Frustrating spins 1 on a Möbius ladder with 4 rungs

All 8 sites have spin s = 1. H = Σ J Sᵢ·Sⱼ over 12 bonds:
J = 4 on 1–5
J = 3 on 1–2, 1–8, 2–3, 3–4, 6–7, 7–8
J = x on 2–6, 3–7, 4–5, 4–8, 5–6
As x rises from 0, bound the first point x* at which the ground state's total spin changes.

Bounds are rounded outwards (lower ones down, upper ones up), and the intercepts and slopes of the states' lines are rounded up. Percentages come from the printed bounds.

Write H = A + xB. For x ≤ 0, Lieb–Mattis applies to the sublattices {1,3,7} and {2,4,5,6,8}, of spins 3×1 = 3 and 5×1 = 5, so S = 2. Let E be the lowest energy with S = 2, and F that of the other 8 sectors. Certified diagonalization (<0.1 s) gives, at x = 0:
S | multiplets | energy ≥ | slope ⟨B⟩ ≤
0 | 91 | −27.684 | −2.985
1 | 232 | −29.281 | −0.097
2 | 280 | −30.519 | 3.168
3 | 238 | −25.505 | 3.928
4 | 154 | −19.676 | 3.725
5 | 76 | −11.960 | 4.395
The 3 sectors left out have energy ≥ −3.099.

Split B into solvable pieces, with S(…) summing spins:
  S₄·S(5,8) ≥ −1×(2 + 1) = −3; likewise S₆·S(2,5)
  S₃·S₇ ≥ −1×(1 + 1) = −2
So B ≥ −2×3 − 2 = −8. By Weyl, F ≥ −29.281 − 8x while E's state at x = 0 gives E ≤ −30.518 + 3.168x, so x* ≥ 1.237/11.168 ≥ 0.110.

E and F are concave, so they lie above their chords and below their states' lines ⟨A⟩ + x⟨B⟩. The spin holds while one of E's lines is under F's chords, and has changed once one of F's lines is under E's chords. A coarse scan first finds the spin changed at x = 1.5, so start there.
x = 1.5: E ≥ −29.174 with line −26.413 − 1.84x, and F ≥ −33.727 (S = 0) with line −26.302 − 4.949x.
  −30.518 + 3.168x minus F's chord is −1.237 at 0 and 7.961 at 1.5, so x* ≥ 1.5×1.237/9.198 ≥ 0.20.
  −26.302 − 4.949x minus E's chord is 4.217 at 0 and −4.5515 at 1.5, so x* ≤ 1.5×4.217/8.7685 ≤ 0.73.
x = 0.5: E ≥ −29.208 with line −30.181 + 1.948x, and F ≥ −29.628 (S = 1) with line −28.962 − 1.33x.
  −30.181 + 1.948x minus F's chord is −0.9 at 0 and 0.421 at 0.5, so x* ≥ 0.5×0.9/1.321 ≥ 0.340.
  −28.962 − 1.33x minus E's chord is 1.557 at 0 and −0.419 at 0.5, so x* ≤ 0.5×1.557/1.976 ≤ 0.394.
x = 0.37: E ≥ −29.488 with line −30.353 + 2.341x, and F ≥ −29.478 (S = 1) with line −29.111 − 0.988x.
  [0, 0.37] is safe: at worst, at 0.37, −29.486 < −29.478.
  −30.353 + 2.341x minus F's chord is −0.00883 at 0.37 and 0.4455 at 0.5, so x* ≥ 0.37 + 0.13×0.00883/0.45433 ≥ 0.3725.
  −29.111 − 0.988x minus E's chord is 0.01144 at 0.37 and −0.397 at 0.5, so x* ≤ 0.37 + 0.13×0.01144/0.40844 ≤ 0.3737.

So 0.3725 ≤ x* ≤ 0.3737. The width is 0.32% of the lower end, and Weyl's bound reached 30% of that end. To first order in x, S = 1 would cross at (−29.281 + 30.519)/(3.168 + 0.097) ≈ 0.379. Classical spins start to cant near 0.250. Further diagonalization finds a ground state with S = 1 at x = 0.375; S = 0 at x = 1.5, 3, 4.5, 6, 9, 15 and 30.